A massless particle in a linear potential with an exponential centre: local-energy bounds for a nonlocal operator

In the continuum in three dimensions (ħ = c = 1), H = |p| + V(r), where |p| = √(−∇²) and V = r + 8e^(−3r). Bound the lowest level E for ℓ = 0, ℓ = 1 and ℓ = 3. Gaps are relative to the kinetic energy.

Bounds are rounded outwards (lower ones down, upper ones up). Gaps come from the printed numbers.

Dividing out r^ℓ turns each sector into the radial problem in D = 3 + 2ℓ dimensions. The kernel of |p| is negative off the diagonal, so Barta's inequality survives: E ≥ inf L, with L = V + (|p|ψ)/ψ, for any positive ψ. Take ψ = z^h Q(z), with z = a²/(a² + r²), h = (D + 1)/2 and a polynomial Q. Since z^h is the Poisson kernel, |p| acts on it by a derivative in a, and further derivatives give |p|z^(h+j) = z^h Tⱼ(z)/a, with T₀ = 2hz − 1 and Tⱼ₊₁ = Tⱼ + [Tⱼ/2 − (1 − z)(hTⱼ + zTⱼ′)]/(h + j). For each number of terms, a is chosen anew and linear programs choose Q, which is rounded to integers, and interval arithmetic proves each infimum. The tables show L at a few radii, the Ritz upper bound from the same functions, and the gap between the two bounds.

For ℓ = 0, D = 3, and the recursion starts with T₀ = −1 + 4z, T₁ = −1/4 − 2z + 6z², T₂ = −1/8 − z/2 − 3z² + 8z³ and T₃ = −5/64 − z/4 − 3z²/4 − 4z³ + 10z⁴.
- a = 2 and Q = 1 give L = V + (−1 + 4z)/2 ≥ 2.36, tightest at r ≈ 1.4. This ψ has ⟨|p|⟩ = 3/4 and ⟨V⟩ ≈ 2.0643.
- a = 1.5 and Q = 9 − 8z give L = V + (−14 + 104z − 96z²)/(3Q) ≥ 2.51, tightest at r ≈ 1.4.
- a = 1.2 and Q = 14 − 23z + 10z² give L = V + (−95 + 970z − 1680z² + 800z³)/(12Q) ≥ 2.54, tightest at r ≈ 1.6.
- a = 2 and Q = 1 + 876z + 61z² − 805z³ give L = V + (−10543 − 100944z + 363312z² + 237312z³ − 515200z⁴)/(128Q) ≥ 2.612, tightest at r ≈ 0.69 and 1.7.
- a = 2 and Q = 32 − 511z + 7436z² − 15115z³ + 12349z⁴ − 4050z⁵ give L ≥ 2.6421, tightest at r ≈ 1.3, 2.3 and 5.6.
terms | L(0.3) | L(0.8) | L(1.5) | L(4) | L(8) | lower | upper | gap | lower bound's time
1 | 5.009 | 2.750 | 2.369 | 3.900 | 7.618 | 2.36 | 2.8143 | 52% | 7 ms
2 | 2.850 | 2.582 | 2.522 | 3.890 | 7.596 | 2.51 | 2.7496 | 28% | 0.1 s
3 | 3.328 | 2.594 | 2.546 | 3.823 | 7.540 | 2.54 | 2.6956 | 18% | 0.2 s
4 | 3.020 | 2.617 | 2.617 | 3.314 | 5.744 | 2.612 | 2.6463 | 3.9% | 0.3 s
6 | 2.8401 | 2.6464 | 2.6428 | 2.6776 | 3.5596 | 2.6421 | 2.64554 | 0.40% | 0.4 s
With up to eight terms Ritz reaches 2.64552, which leaves a gap of 0.39% of the kinetic energy, itself about 0.869.

For ℓ = 1, D = 5, and the recursion starts with T₀ = −1 + 6z, T₁ = −1/6 − 2z + 8z², T₂ = −1/16 − 3z/8 − 3z² + 10z³ and T₃ = −1/32 − 3z/20 − 3z²/5 − 4z³ + 12z⁴.
- a = 2 and Q = 1 give L = V + (−1 + 6z)/2 ≥ 2.99, tightest at r ≈ 1.7. This ψ has ⟨|p|⟩ = 5/4 and ⟨V⟩ ≈ 1.9940.
- a = 2.5 and Q = 1 + 2729z give L = V + (−2735 − 32712z + 130992z²)/(15Q) ≥ 3.03, tightest at r ≈ 1.7.
- a = 2 and Q = 1 + 277z − 253z² give L = V + (−1505 − 21750z + 142800z² − 121440z³)/(96Q) ≥ 3.131, tightest at r ≈ 2.0.
- a = 2.5 and Q = 1 − 12z + 75z² − 55z³ give L = V + (−63 + 324z − 9216z² + 31040z³ − 21120z⁴)/(80Q) ≥ 3.149, tightest at r ≈ 1.3 and 2.5.
- a = 2.5 and Q = 86 − 889z + 3777z² − 6158z³ + 5065z⁴ − 1811z⁵ give L ≥ 3.1633, tightest at r ≈ 1.9.
terms | L(0.3) | L(1) | L(2) | L(4) | L(10) | lower | upper | gap | lower bound's time
1 | 5.99 | 3.30 | 3.02 | 4.10 | 9.62 | 2.99 | 3.244 | 20% | 7 ms
2 | 5.84 | 3.28 | 3.06 | 3.86 | 8.26 | 3.03 | 3.202 | 13% | 0.1 s
3 | 3.626 | 3.168 | 3.132 | 3.749 | 8.026 | 3.131 | 3.1700 | 3.0% | 0.2 s
4 | 5.009 | 3.179 | 3.154 | 3.234 | 8.392 | 3.149 | 3.1697 | 1.6% | 0.2 s
6 | 4.139 | 3.1641 | 3.1635 | 3.2154 | 9.925 | 3.1633 | 3.16919 | 0.45% | 0.3 s
With up to eight terms Ritz reaches 3.16910, which leaves a gap of 0.45% of the kinetic energy, itself about 1.30.

For ℓ = 3, D = 9, and the recursion starts with T₀ = −1 + 10z, T₁ = −1/10 − 2z + 12z², T₂ = −1/40 − z/4 − 3z² + 14z³ and T₃ = −1/112 − z/14 − 3z²/7 − 4z³ + 16z⁴.
- a = 2.5 and Q = 1 give L = V + (−2 + 20z)/5 ≥ 4.058, tightest at r ≈ 2.0. This ψ has ⟨|p|⟩ = 9/5 and ⟨V⟩ ≈ 2.4033.
- a = 2 and Q = 10 − 9z give L = V + (−91 + 1180z − 1080z²)/(20Q) ≥ 4.078, tightest at r ≈ 2.3.
- a = 2.5 and Q = 1 + 8504z − 7151z² give L = V + (−5381 − 121682z + 988008z² − 800912z³)/(20Q) ≥ 4.12, tightest at r ≈ 1.9.
- a = 3 and Q = 9 − 90z + 301z² − 175z³ give L = V + (−477 + 16580z − 152640z² + 393120z³ − 224000z⁴)/(240Q) ≥ 4.1496, tightest at r ≈ 1.6 and 2.8.
- a = 2.5 and Q = 73 − 1374z + 9543z² − 19457z³ + 17051z⁴ − 5733z⁵ give L ≥ 4.15332, tightest at r ≈ 1.7 and 2.8.
terms | L(0.4) | L(1.2) | L(2.5) | L(5) | L(12) | lower | upper | gap | lower bound's time
1 | 6.310 | 4.270 | 4.104 | 5.400 | 11.766 | 4.058 | 4.2033 | 7.4% | 6 ms
2 | 4.484 | 4.268 | 4.084 | 5.292 | 11.693 | 4.078 | 4.1735 | 4.8% | 0.1 s
3 | 5.247 | 4.123 | 4.140 | 5.120 | 10.716 | 4.12 | 4.1560 | 1.8% | 0.2 s
4 | 5.816 | 4.1829 | 4.1504 | 4.1839 | 12.042 | 4.1496 | 4.15558 | 0.30% | 0.3 s
6 | 4.410 | 4.15993 | 4.15420 | 4.2067 | 11.704 | 4.15332 | 4.15537 | 0.10% | 0.5 s
With up to eight terms Ritz reaches 4.15537, which leaves a gap of 0.10% of the kinetic energy, itself about 1.97.

The step from ℓ = 0 to ℓ = 1 is between 0.5177 and 0.5270.